The one-dimensional soft-Coulomb model of [H–He–H]²⁺

Two electrons on a continuous line repel by w(r) = 1/√(r² + 1), in atomic units. Fixed nuclei of charges 1, 2 and 1 at x = −1.5, 0 and 1.5 attract each with v(x) = −1/√((x + 1.5)² + 1) − 2/√(x² + 1) − 1/√((x − 1.5)² + 1). E is the lowest singlet, and E′ the lowest triplet. Nuclear repulsion is not included.

Bounds, including those on v, orbital energies and Onsager's cost, are rounded outwards (lower ones down, upper ones up). Gaps and the percentage recovered come from the printed numbers.

Cutting the line at ±8 with Neumann conditions can only lower E, and v ≥ −0.505 outside. With one or two electrons out there, their repulsion dropped and the rest bounded as below, the energy is at least −2.663 − 0.505 = −3.168 or −2 × 0.505 = −1.010. So a lower bound for |x| < 8 holds on the whole line, up to −3.168.

At the nuclei, v(0) = −1/√3.25 − 2 − 1/√3.25 = −3.109 and v(1.5) = −1/√10 − 2/√3.25 − 1 = −2.426. Inside the cuts, orbitals 1 to 5 have energies of at least −2.663, −1.958, −1.415, −0.987, −0.736. Dropping w gives E ≥ −2 × 2.663 = −5.326.

Onsager: w is positive definite, so the two electrons with countercharges 0.5, 1.1 and 0.5 at −1.5, 0 and 1.5 have energy ≥ 0, self-terms included. In place of their repulsion, v becomes −0.5/√((x + 1.5)² + 1) − 0.9/√(x² + 1) − 0.5/√((x − 1.5)² + 1), at a cost of ½(2 + 0.5² + 1.1² + 0.5²)w(0) + 1.1w(1.5) + 0.25w(3) ≤ 2.545. The new levels inside the cuts give E ≥ −2 × 1.183 − 2.545 = −4.911, recovering 57% of w's effect (about 0.724).

A preliminary trial state gives E ≤ −4.6. Bazley's inequality w ≥ P[P(w + c)⁻¹P]⁻¹P − c holds for any projection P and shift c > 0. If P keeps the orbital products with energy under the cutoff −4.6 + c, all others stay at or above −4.6, and a finite matrix gives the bound. For the orbitals (1,1) alone, ⟨w⟩ ≈ 0.751 would become 1/0.8224 − 0.5 ≈ 0.716 at c = 0.5. The cutoff −4.1 keeps (1,1) and (1,2), where 1/(w + 0.5) ≈ [[0.822, 0], [0, 0.850]]. From unrounded entries and orbital energies, H becomes [[−4.609005, 0], [0, −3.942666]], which gives −4.610. The best trial state's main configurations in the first eight orbitals have these uncertified weights.
orbitals | energy | in that matrix's lowest state | in the best trial state
(1,1) | −2 × 2.663 = −5.326 | 1.0000 | 0.9756
(1,3) | −2.663 − 1.415 = −4.078 | left out | 0.0138
(2,2) | −2 × 1.958 = −3.916 | left out | 0.0094
(2,4) | −1.958 − 0.987 = −2.945 | left out | 0.0004
(1,5) | −2.663 − 0.736 = −3.399 | left out | 0.0003
all others | – | under 0.0005 | 0.0005

Rayleigh–Ritz with walls at ±8 gives upper bounds, and gaps are relative to w's effect, 0.724.
c | cutoff | Neumann states | lower | upper | gap | time
0.5 | −4.1 | 2 | −4.610 | −4.573 | 5.1% | 20 ms
1.5 | −3.1 | 9 | −4.6033 | −4.5999 | 0.47% | 20 ms
3 | −1.6 | 29 | −4.60246 | −4.60194 | 0.072% | 20 ms
5 | 0.4 | 74 | −4.60234 | −4.60222 | 0.017% | 30 ms
10 | 5.4 | 184 | −4.6023121 | −4.6023041 | 0.0011% | 50 ms
So −4.6023121 ≤ E ≤ −4.6023041. The trial state has ⟨w⟩ ≈ 0.689 and largest natural occupations 1.979, 0.020, 0.001, under 0.001, with 0.423, 1.154 and 0.423 electrons nearest to x = −1.5, 0 and 1.5.

The same method encloses the other state.
state | bound without w (inside the cuts) | main orbitals and weight | lower | upper | minus E
lowest triplet | −4.621 | (1,2), 98% | −4.1430941 | −4.1430878 | [0.4592100, 0.4592243]

Moving the three nuclei gives:
spacings | nuclear repulsion | that plus E | E′ − E
0.5, 0.5 | 4w(0.5) + w(1) = 4.2848 | [−1.14971, −1.14970] | [0.85501, 0.85503]
1, 1 | 4w(1) + w(2) = 3.2756 | [−1.75782, −1.75781] | [0.64200, 0.64202]
1.5, 1.5 | 4w(1.5) + w(3) = 2.53502855 | [−2.0672836, −2.0672755] | [0.4592100, 0.4592243]
2, 2 | 4w(2) + w(4) = 2.0314 | [−2.18877, −2.18876] | [0.34123, 0.34125]
3, 3 | 4w(3) + w(6) = 1.4293 | [−2.21870, −2.21868] | [0.23600, 0.23603]
The total falls at each step outwards.